The order of the low levels of two electrons on charges 3/2, 1 and 3/2 (isosceles triangle with apex angle 120°, R = 1.25 bohr)

Two electrons move in the continuum around fixed point charges: X(1) and X(3) are each a distance R from X(2), at an angle of 120°, where R = 1.25. In atomic units Ĥ = h₁ + h₂ + 1/r₁₂, with h = −∇²/2 − (3/2)/r_X(1) − 1/r_X(2) − (3/2)/r_X(3). Energies omit the Coulomb energy among the centres, 2·(3/2)/1.25 + (9/4)/2.165 ≈ 3.439. The point group is C2v, with X(1) at (0, 1.08, −0.16), X(2) at (0, 0, 0.47) and X(3) at (0, −1.08, −0.16). Levels are numbered 1¹A₁, 2¹A₁, … in each sector. How much of their order can be proved?

Bounds are rounded outwards (lower ones down, upper ones up). Gaps come from the printed numbers.

The states of h below −0.407 are counted by the eigenvalues above 1 of its Birman–Schwinger kernel. Expanding that in 1518 Sturmians, with a bound on the rest, shows that eigenvalue number 30 is at most 0.967, so there are only 29: 12×a₁ + 7×b₂ + 7×b₁ + 3×a₂. Gaussian orbitals |i⟩ approximate those, and 5×a₁ + 3×b₂ + a₂ + 2×b₁ more allow for correlation. Bounds on their residuals prove h ≥ Σ eᵢ|i⟩⟨i| − 0.407(1 − P), where P projects on all 40. These are the main ones used below, with their radius about the centre of charge, their mean inverse distance from each kind of centre (which shows where they sit) and their e:

orbital | √⟨r²⟩ | ⟨1/r_X(1)⟩ | ⟨1/r_X(2)⟩ | e
1a₁ | 1.15 | 0.99 | 1.19 | −2.9770
1b₂ | 1.47 | 1.12 | 0.75 | −2.3025
2a₁ | 1.76 | 0.66 | 0.92 | −1.5696
1b₁ | 1.96 | 0.56 | 0.63 | −1.4146
3a₁ | 2.5 | 0.55 | 0.63 | −1.2024
4a₁ | 2.6 | 0.55 | 0.46 | −1.0675
2b₂ | 2.9 | 0.45 | 0.44 | −0.9252
1a₂ | 2.8 | 0.44 | 0.42 | −0.8972
3b₂ | 3.3 | 0.42 | 0.38 | −0.8927

Without repulsion a configuration has its bare energy, the sum of its e. A state with an electron outside P is only known to lie above −2.9770 − 0.407 = −3.3840, a ceiling on every bound from these orbitals. Bazley's projection restores part of the repulsion: by Cauchy–Schwarz, 1/r₁₂ is at least the operator that is (Q r₁₂ Q)⁻¹ on a set Q of configurations and 0 elsewhere, so that replacement lowers every level. Here Q holds all 1600 products, and the true Ĥ in the same space gives upper bounds (29 s). Each gap is relative to the level's distance below the one-electron ion at −2.976.

level | leading configuration (uncertified) | its bare energy | lower | upper | gap
1¹A₁ | (1a₁)² 95% | −2.9770 − 2.9770 = −5.9540 | −5.187 | −5.157 | 1.4%
1³B₂ | 1a₁ 1b₂ 99% | −2.9770 − 2.3025 = −5.2795 | −4.762 | −4.754 | 0.45%
1¹B₂ | 1a₁ 1b₂ 94% | −2.9770 − 2.3025 = −5.2795 | −4.419 | −4.367 | 3.7%
1³A₁ | 1a₁ 2a₁ 97% | −2.9770 − 1.5696 = −4.5466 | −4.026 | −4.016 | 0.96%
2¹A₁ | (1b₂)² 51% | −2.3025 − 2.3025 = −4.6050 | −3.987 | −3.958 | 3.0%
1³B₁ | 1a₁ 1b₁ 96% | −2.9770 − 1.4146 = −4.3916 | −3.908 | −3.899 | 0.98%
3¹A₁ | 1a₁ 2a₁ 46% | −2.9770 − 1.5696 = −4.5466 | −3.866 | −3.837 | 3.4%
1¹B₁ | 1a₁ 1b₁ 91% | −2.9770 − 1.4146 = −4.3916 | −3.838 | −3.818 | 2.4%
2³A₁ | 1a₁ 3a₁ 84% | −2.9770 − 1.2024 = −4.1794 | −3.765 | −3.757 | 1.0%
4¹A₁ | 1a₁ 3a₁ 62% | −2.9770 − 1.2024 = −4.1794 | −3.711 | −3.692 | 2.7%
3³A₁ | 1a₁ 4a₁ 81% | −2.9770 − 1.0675 = −4.0445 | −3.624 | −3.612 | 1.9%
2³B₂ | 1a₁ 3b₂ 56% | −2.9770 − 0.8927 = −3.8697 | −3.564 | −3.556 | 1.4%
5¹A₁ | 1a₁ 4a₁ 48% | −2.9770 − 1.0675 = −4.0445 | −3.557 | −3.524 | 6.0%
2¹B₂ | 1a₁ 2b₂ 69% | −2.9770 − 0.9252 = −3.9022 | −3.551 | −3.540 | 2.0%
3¹B₂ | 1a₁ 3b₂ 69% | −2.9770 − 0.8927 = −3.8697 | −3.523 | −3.510 | 2.4%
3³B₂ | 1a₁ 2b₂ 52% | −2.9770 − 0.9252 = −3.9022 | −3.521 | −3.510 | 2.1%
1¹A₂ | 1a₁ 1a₂ 85% | −2.9770 − 0.8972 = −3.8742 | −3.516 | −3.504 | 2.3%
1³A₂ | 1a₁ 1a₂ 89% | −2.9770 − 0.8972 = −3.8742 | −3.512 | −3.500 | 2.3%

The same calculation puts every other level at −3.449 or above, so exactly 10·1 + 8·3 = 34 states lie lower, counting each level's spin and spatial degeneracy. The proved order is 1¹A₁ < 1³B₂ < 1¹B₂ < 1³A₁ < 2¹A₁ < 1³B₁ < {3¹A₁, 1¹B₁} < 2³A₁ < 4¹A₁ < 3³A₁ < {2³B₂, 5¹A₁, 2¹B₂} < {3¹B₂, 3³B₂, 1¹A₂, 1³A₂}, with chains of overlapping enclosures in braces. Within braces, 2³B₂ lies below 2¹B₂. Repulsion puts 1³A₁ below 2¹A₁, although 1a₁ 2a₁ starts 0.0584 above (1b₂)².

Separate Temple–Lehmann bounds with correlated Gaussians narrow 1¹A₁ to [−5.16043155, −5.16042573], 1³B₂ to [−4.75516501, −4.75515994], 1¹B₂ to [−4.3732622, −4.3732481], 2¹A₁ to [−3.9633, −3.9621], 3¹A₁ to [−3.8437, −3.8415] and 4¹A₁ to [−3.6989, −3.6957]. That sharpens the order to 1¹A₁ < 1³B₂ < 1¹B₂ < 1³A₁ < 2¹A₁ < 1³B₁ < 3¹A₁ < 1¹B₁ < 2³A₁ < 4¹A₁ < 3³A₁ < {2³B₂, 5¹A₁, 2¹B₂} < {3¹B₂, 3³B₂, 1¹A₂, 1³A₂}. Within braces, 2³B₂ lies below 2¹B₂.

Where one configuration makes up at least half of both a triplet and a singlet of the same symmetry, the best of these enclosures test Hund's rule. The means are those of the pure configuration in each spin:

configuration | levels | ⟨r₁₂⟩ | ⟨1/r₁₂⟩ | singlet − triplet | lower level
1a₁ 1b₂ | 1³B₂, 1¹B₂ | 2.10, 1.31 | 0.541, 1.02 | [0.38189774, 0.38191691] | triplet
1a₁ 1b₁ | 1³B₁, 1¹B₁ | 2.23, 1.97 | 0.521, 0.654 | [0.061, 0.090] | triplet
1a₁ 3a₁ | 2³A₁, 4¹A₁ | 2.53, 2.42 | 0.472, 0.602 | [0.0581, 0.0693] | triplet
1a₁ 3b₂ | 2³B₂, 3¹B₂ | 3.32, 3.30 | 0.360, 0.403 | [0.033, 0.054] | triplet
1a₁ 2b₂ | 3³B₂, 2¹B₂ | 2.89, 2.87 | 0.412, 0.447 | [−0.041, −0.019] | singlet
1a₁ 1a₂ | 1³A₂, 1¹A₂ | 2.85, 2.83 | 0.415, 0.444 | [−0.016, 0.008] | undecided